An image state above a dielectric film

A film of thickness d = 50 and permittivity 11/9 lies on a substrate of permittivity 11/3, so v = 0.025/z + 0.12375Σ (−0.05)ⁿ⁻¹/(z + 50n) over n ≥ 1. In atomic units H = −½ d²/dz² + V on the continuum z > 0, with a hard wall at 0 and V = −v. Enclose E, the second level.

Bounds are rounded outwards (lower ones down, upper ones up), and coefficients so as to raise the parabola. Gaps and percentages come from the printed numbers.

Near 0, v ≈ 0.025/z + 0.002415, and far out v ≈ (1/7)/z − (275/49)/z². Since V ≥ −(1/7)/z, the Coulomb level with one node, n = 2, gives E ≥ −(1/7)²/(2·2²) = −1/392. V is concave in z², so it lies below the parabola −0.001191 + 0.00000001995z² that touches at z = 130. Its frequency is ω = √0.0000000399, so E ≤ −0.001191 + 3.5ω ≤ −0.000491.

Some values, each from the unrounded v:
z | z·v | V | parabola
3 | 0.0318 | −0.0106 | −0.00119
10 | 0.0451 | −0.00451 | −0.00119
30 | 0.0700 | −0.00233 | −0.00117
50 | 0.0849 | −0.00170 | −0.00114
80 | 0.0985 | −0.00123 | −0.00106
100 | 0.105 | −0.00105 | −9.92e-4
200 | 0.120 | −6.00e-4 | −3.93e-4
300 | 0.127 | −4.22e-4 | 6.05e-4
500 | 0.133 | −2.65e-4 | 0.00380

Temple's E ≥ ⟨H⟩ − variance/(ρ − ⟨H⟩) needs a floor ρ under all but two levels. Counting nodes in a staircase below V gives ρ = −0.00048.

Lehmann's and Ritz's bounds from z (1 + (α − 0.025)z)exp(−αz), with a geometric sequence of α chosen afresh in each row. The moments (uncertified) are Ritz's, and the variance is that of the mixture with the highest Temple bound. Gaps are relative to the binding at the best upper bound.
functions | first α | ratio | ⟨z⟩ | ⟨v⟩ | variance | lower | upper | gap/binding | seconds, given the α
2 | 0.028 | 1.5 | 109 | 0.00121 | 1.8e-9 | −0.0007896 | −0.0007838 | 0.0074 | 0.02
3 | 0.033 | 1.3 | 105 | 0.00122 | 2.1e-11 | −0.000785375 | −0.000785305 | 8.9e-5 | 0.02
4 | 0.03 | 1.2 | 105 | 0.00122 | 4.7e-11 | −0.000785344 | −0.000785322 | 2.8e-5 | 0.02
6 | 0.02 | 1.2 | 105 | 0.00122 | 1.1e-13 | −0.00078533728 | −0.00078533694 | 4.3e-7 | 0.03

So −0.00078533728 ≤ E ≤ −0.00078533694. Half of the variance comes from z < 29 with two functions, and from z < 33 with 6. Relative to the binding energy, the earlier lower bound falls short of the best upper one by 225% (Coulomb). The state is bound by about 21.4 meV, 5.6 nm above the wall on average.

Varying d:
d | parabola | lower | upper
17.5 | −0.00065 | −0.00119001 | −0.00119000
35 | −0.000549 | −0.00091425 | −0.00091424
50 | −0.000491 | −0.00078534 | −0.00078533
70 | −0.000436 | −0.00067429 | −0.00067428
140 | −0.000324 | −0.00048132 | −0.00048131